Error bounds on the C4–C5 π bond order in orotic acid

Orotic acid, C₅H₄N₂O₄, has the SMILES OC(=O)c1cc(=O)[nH]c(=O)[nH]1, whose order numbers its heavy atoms. It is held planar, with these (y, z) in Å: O1 (−1.10, 2.59), C2 (0.16, 2.10), O3 (1.15, 2.78), C4 (0.16, 0.60), C5 (1.32, −0.09), C6 (1.31, −1.55), O7 (2.29, −2.28), N8 (0, −2.10), C9 (−1.21, −1.42), O10 (−2.30, −1.97), N11 (−1.06, −0.04), H on O1 (−1.02, 3.56). The other hydrogens lie on the outer bisectors, with C–H = 1.09 Å and N–H = 1.01 Å. Ĥ is the Coulomb Hamiltonian of 8 of its 14 valence π electrons (72 electrons in all are frozen) in 8 orbitals: π₄² π₅² π₆² π₇² of Hartree–Fock (RHF) in 6-31G, and the 4 virtual π combinations closest to the STO-3G space. Its rounded integrals define a finite-basis problem, not the continuum one. Energies are in mEh, with totals counted from E(RHF) = −599.793 Eh. The Fock levels are π₄ −549 (36% on O1), π₅ −525 (33% on O3), π₆ −439 (46% on N8), π₇ −380 (37% on C5), π₈ 86, π₉ 205 (33% on C9), π₁₀ 234 (31% on C2) and π₁₁ 362. Percentages are uncertified weights of orbitals on atoms and, below, of vectors in excitations i → a of the RHF determinant (only the largest are listed).

ψ is the lowest of 1764 ¹A′ states (in Cs), and A is the C4–C5 π bond order, ½(u†v + v†u) summed over spin, for their atomic p_x orbitals u and v. Operators are projected on these states. Atomic orbitals are the valence STO-3G functions, projected on all valence π orbitals, inactive ones included, and Löwdin-orthogonalized. Enclose ⟨A⟩ in ψ from the means E, a and standard deviations σ, Δ of Ĥ, A in trial states φ: configuration interaction with at most a given number of unpaired electrons, the seniority. A sharp floor under the second level may be used. Bounds are rounded outwards. Widths are taken from the printed bounds; other table entries, intermediate steps and diagnostics use unrounded values.

As an exception, ratios quoted in the text come from the printed numbers. Bounds on sin θ are rounded up, and the worst-case cos θ down.

The one-electron matrix of A has the rounded eigenvalues −0.482, 0 (×6), 0.434, and the frozen electrons add 0.096. Filling the unrounded ones from either end with 4 pairs gives A₋ = −0.87 ≤ A ≤ A₊ = 0.97. Shell by shell, RHF gives 0.0963 (frozen electrons) + 2×0.0895 (π₄) + 2×0.0633 (π₅) − 2×0.0002 (π₆) + 2×0.2243 (π₇) ≈ 0.850. The determinant's Δ² = 2×0.0832² (π₇ → π₁₀) + 2×0.0603² (π₇ → π₉) + 2×0.0558² (π₇ → π₈) + 2×0.0516² (π₄ → π₉) + 2×0.0512² (π₇ → π₁₁) + 2×0.0434² (π₅ → π₉) + … ≈ 0.222², and its σ² = 220² is 8.2% π₄ π₅ → π₈ π₁₀, 5.8% π₇² → π₈² and 5.0% π₇² → π₈ π₁₁. The second ¹A′ level (74% π₇ → π₈), rounded down, is β = 228. A verified Cholesky factorization of Ĥ − β plus a rank-one term proves that only ψ lies below it (this step needs the whole matrix, and is not timed below).

Write ψ = φ cos θ + χ sin θ, with χ ⊥ φ. Any admixture of levels above β adds to the spread of φ's energy, so (Temple, Eckart) tan θ ≤ σ/(β − E), which for seniority 0 is 199.4/(228 + 15.3): at worst, sin θ = 0.634 and cos θ = 0.7733. If B ⪰ 0 has mean b in φ, Cauchy–Schwarz gives ⟨B⟩ ≥ ⟨ψ|B|φ⟩²/b ≥ (b cos θ − Δ sin θ)²/b for a positive bracket (Weinhold). Here a = 0.842 and Δ = 0.2359. For B = A + 0.87 the bracket is 1.712×0.7733 − 0.2359×0.634 = 1.174, so ⟨A⟩ ≥ −0.87 + 1.174²/1.712 ≈ −0.07. For B = 0.97 − A the bracket is 0.128×0.7733 − 0.2359×0.634 = −0.051, which adds nothing to A₊.

The same steps for each trial state, with the milliseconds taken to find it, give:
φ | dimension | ms | E | σ | a | Δ | sin θ ≤ | lower | upper
RHF | 1 | <0.1 | 0.0 | 220 | 0.850 | 0.222 | 0.695 | −0.19 | A₊
seniority 0 | 70 | 0.4 | −15.3 | 199 | 0.842 | 0.236 | 0.634 | −0.07 | A₊
seniority 2 | 630 | 22 | −32.8 | 158 | 0.821 | 0.294 | 0.520 | 0.11 | A₊
seniority 4 | 1470 | 300 | −56.5 | 28.6 | 0.808 | 0.346 | 0.100 | 0.72 | 0.88
seniority 6 | 1750 | 490 | −56.9 | 9.95 | 0.807 | 0.348 | 0.0349 | 0.780 | 0.831

The RHF value, 0.8501, is first excluded by seniority 6, and that proves that correlation in this space lowers ⟨A⟩ by 0.019 to 0.071. The width at seniority 6 is 119% of 0.0430, the distance from RHF's 0.8501 to the uncertified true 0.8071.

Diagonalization (uncertified) gives E₀ = −56.90 and ⟨A⟩ = 0.8071, and locates the slack. For some of the trial states, the table compares the bound on sin θ that an exact E₀ would allow with the true value, and then shows what the error χ is made of and how much it changes ⟨A⟩:
φ | E − E₀ | Eckart's √((E − E₀)/(β − E₀)) | true sin θ | χ | unsigned cosine of χ and (A − a)φ | linear term, sin 2θ ⟨χ, Aφ⟩ | ⟨A⟩ − a
seniority 0 | 42 | 0.39 | 0.22 | 95% doubles | 0.056 | −0.0056 | −0.035
seniority 2 | 24 | 0.30 | 0.16 | 94% doubles | 0.026 | −0.0023 | −0.014
seniority 4 | 0.44 | 0.040 | 0.016 | 53% quadruples | 0.038 | −0.00043 | −0.00063
seniority 6 | 0.047 | 0.013 | 0.0049 | 98% quadruples | 0.013 | −4.5×10⁻⁵ | −6.3×10⁻⁵

At seniority 2, the bound on sin θ is 3.2 times the truth: it allows for an error only 285 above E₀, while the root-mean-square excitation is 1010. For seniority 2, (A − a)φ is 49% singles and χ mainly doubles, and taking the two as parallel overstates the linear term 38-fold.

With seniority 6's sin θ ≤ 0.0349, the same quantity at some other places is bounded too:
place | range | RHF | a | Δ | lower | upper
O1–C2 | [−0.23, 0.99] | 0.413 | 0.409 | 0.378 | 0.381 | 0.436
C2–O3 | [−0.52, 0.99] | 0.845 | 0.829 | 0.303 | 0.806 | 0.850
C2–C4 | [−0.68, 0.89] | 0.234 | 0.231 | 0.371 | 0.204 | 0.258
C5–C6 | [−0.62, 0.9] | 0.323 | 0.317 | 0.366 | 0.290 | 0.344
C6–O7 | [−0.27, 1] | 0.816 | 0.803 | 0.292 | 0.781 | 0.823
C6–N8 | [−0.39, 0.95] | 0.401 | 0.412 | 0.405 | 0.383 | 0.441
N8–C9 | [−0.54, 0.87] | 0.431 | 0.416 | 0.395 | 0.387 | 0.444

This proves the order C2–C4 < C5–C6 < {O1–C2, C6–N8, N8–C9} < {C4–C5, C6–O7, C2–O3}.